Frustrating spins 1/2 on an 8-site fragment of the body-centred cubic lattice

All 8 sites have spin s = 1/2. H = Σ J Sᵢ·Sⱼ over 10 bonds:
J = 4 on 1–4, 2–4, 4–6, 6–8
J = −1 on 1–3, 2–3, 3–5, 3–6, 6–7
J = x on 5–7
As x rises from 0, bound the first point x* at which the ground state's total spin changes.

Bounds are rounded outwards (lower ones down, upper ones up), and the intercepts and slopes of the states' lines are rounded up. Percentages come from the printed bounds.

Write H = A + xB. For x ≤ 0, Lieb–Mattis applies to the sublattices {1,2,3,5,6,7} and {4,8}, of spins 6×1/2 = 3 and 2×1/2 = 1, so S = 2. Let E be the lowest energy with S = 2, and F that of the other 4 sectors. Certified diagonalization (<0.1 s) gives, at x = 0:
S | multiplets | energy ≥ | slope ⟨B⟩ ≤
0 | 14 | −7.477 | 0.112
1 | 28 | −8.065 | −0.535
2 | 20 | −8.240 | 0.249
3 | 7 | −5.383 | 0.250
4 | 1 | 2.749 | 0.251

Split B into solvable pieces:
  S₅·S₇ ≥ −(1/2)×(1/2 + 1) = −0.75
So B ≥ −0.75. By Weyl, F ≥ −8.065 − 0.75x while E's state at x = 0 gives E ≤ −8.239 + 0.249x, so x* ≥ 0.174/0.999 ≥ 0.174.

E and F are concave, so they lie above their chords and below their states' lines ⟨A⟩ + x⟨B⟩. The spin holds while one of E's lines is under F's chords, and has changed once one of F's lines is under E's chords. A coarse scan first finds the spin changed at x = 0.5, so start there.
x = 0.5: E ≥ −8.116 with line −8.239 + 0.248x, and F ≥ −8.38 (S = 1) with line −8.038 − 0.681x.
  −8.239 + 0.248x minus F's chord is −0.174 at 0 and 0.265 at 0.5, so x* ≥ 0.5×0.174/0.439 ≥ 0.198.
  −8.038 − 0.681x minus E's chord is 0.202 at 0 and −0.2625 at 0.5, so x* ≤ 0.5×0.202/0.4645 ≤ 0.218.
x = 0.21: E ≥ −8.1875 with line −8.2395 + 0.2479x, and F ≥ −8.188 (S = 1) with line −8.0559 − 0.6284x.
  −8.2395 + 0.2479x minus F's chord is −0.1745 at 0 and 0.000559 at 0.21, so x* ≥ 0.21×0.1745/0.175059 ≥ 0.2093.
  −8.0559 − 0.6284x minus E's chord is 0.1841 at 0 and −0.000364 at 0.21, so x* ≤ 0.21×0.1841/0.184464 ≤ 0.2096.

So 0.2093 ≤ x* ≤ 0.2096. The width is 0.14% of the lower end, and Weyl's bound reached 83% of that end. To first order in x, S = 1 would cross at (−8.065 + 8.24)/(0.249 + 0.535) ≈ 0.223. Classical spins start to cant near 0.405. Further diagonalization finds a ground state with S = 1 at x = 0.211, 0.5, 1, 1.5, 2, 3, 5 and 10.